Quantum free energy of a tilted Mexican hat at T = 1/2

With ħ and Boltzmann's constant 1, H = (p_x² + p_y²)/2 + V on the whole plane, and V = −2x² + (1/2)x − 2y² + (1/2)(x² + y²)². Bound F = −T ln Z, where Z = tr e^(−H/T).

Bounds are rounded outwards (lower ones down, upper ones up), and the gaps between them come from the printed numbers, unless stated otherwise.

Expanded, V = (1/2)x⁴ + x²y² + (1/2)y⁴ − 2x² − 2y² + (1/2)x.

Take a Gaussian state centred at (−1, 0) with covariances [1/4, 0; 0, 1/2] in position and [11/10, 0; 0, 7/10] in momentum. By Wick, ⟨x⁴⟩ = 43/16, ⟨x²y²⟩ = 5/8, ⟨y⁴⟩ = 3/4, ⟨x²⟩ = 5/4 and ⟨y²⟩ = 1/2, so ⟨H⟩ = 9/10 + 43/32 + 5/8 + 3/8 − 5/2 − 1 − 1/2 = −121/160. The covariances' product has eigenvalues (n + ½)² = 11/40, 7/20, and those Bose occupations give the entropy S = Σ[(n + 1)ln(n + 1) − n ln n] ≈ 0.4300. Any state has ⟨H⟩ − TS ≥ F (Gibbs–Bogoliubov), so F ≤ −0.9712.

Oscillator states |n,m⟩ of frequencies 9/4 and 5/4 about (−1, 0) have ⟨H⟩ ≈ 0.14815n² + 0.35556nm + 0.48m² + 1.8954n + 0.48278m − 0.89981, whose lowest values are −0.900, 0.063, 1.144, 1.986, 2.462, 3.484. By Peierls's inequality their Boltzmann factors sum to at most Z, so all those with n, m ≤ 17 together give F ≤ −0.9770.

From below, V = (1/3)x² + (1/3)y² + (1/2)x − 49/18 + P with P = (1/2)(x² + y² − 7/3)² ≥ 0. Dropping P lowers every level, and leaves a harmonic well with floor −419/144 at (−3/4, 0) and ω² = 2/3, 2/3. The floor plus Σ T ln(2 sinh(ω/2T)), about −2.90972 + 0.29958 + 0.29958, gives F ≥ −2.3106.

Golden–Thompson, tr e^(A+B) ≤ tr e^A e^B, puts F above its classical value: Z ≤ (T/2π) ∫e^(−V/T). The first factor is 0.079577, and interval arithmetic puts the integral at most 478.32, so F ≥ −1.8197.

Jensen's inequality for paths about their centroid (Feynman–Hibbs) smears V with variance 1/(12T) = 1/6 into (1/2)x⁴ + x²y² + (1/2)y⁴ − (4/3)x² − (4/3)y² + (1/2)x − 5/9. The same formula then bounds Z from below, with an integral of at least 134.41, so F ≤ −1.1849.

Another split, picked for its gap in a larger basis, is V = (5/2)x² + (5/2)y² + (1/2)x − 81/8 + P with P = (1/2)(x² + y² − 9/2)². Now keep P, and let Π project on the harmonic well's states of few quanta. The levels of ΠHΠ bound F from above. Replacing P by the smaller PΠ(ΠPΠ)⁻¹ΠP (Bazley–Fox) bounds it from below, and changes only finitely many harmonic levels, so the rest sum exactly. Gaps are relative to the estimated mean energy above V's minimum, Δ ≈ 1.92.
quanta | states | F ≥ | F ≤ | gap/Δ | time
1 | 3 | −4.146 | 0.059 | 219% | <0.01 s
2 | 6 | −2.498 | −0.757 | 91% | <0.01 s
4 | 15 | −1.331 | −1.238 | 4.8% | <0.01 s
6 | 28 | −1.2997 | −1.2901 | 0.50% | <0.01 s
8 | 45 | −1.2978 | −1.2959 | 0.099% | 0.01 s
12 | 91 | −1.297434 | −1.297400 | 0.0018% | 0.03 s
16 | 153 | −1.2974286 | −1.2974277 | 4.7×10⁻⁵% | 0.07 s
With 28 states the first levels lie in [−1.108, −1.098], [−0.406, −0.395], [−0.178, −0.169], [0.67, 0.70], [0.68, 0.71], [1.54, 1.58]. With the first split, 45 states would leave an unrounded gap of 3.6% of Δ. That split's harmonic bound beats the first row's lower bound.

These are the bounds on F over a range of temperatures, with each simple method's parameters chosen anew.
T | harmonic: F ≥ | classical: F ≥ | 153 states | Gaussian: F ≤ | Peierls: F ≤ | Hibbs: F ≤
1 | −3.168 | −2.329 | [−2.008, −2.007] | −1.436 | −1.587 | −1.979
1/2 | −2.311 | −1.820 | [−1.298, −1.297] | −0.971 | −0.977 | −1.184
1/4 | −2.100 | −1.906 | [−1.127, −1.126] | −0.918 | −0.919 | −0.793
1/8 | −2.074 | −2.136 | [−1.107, −1.106] | −0.916 | −0.917 | −0.376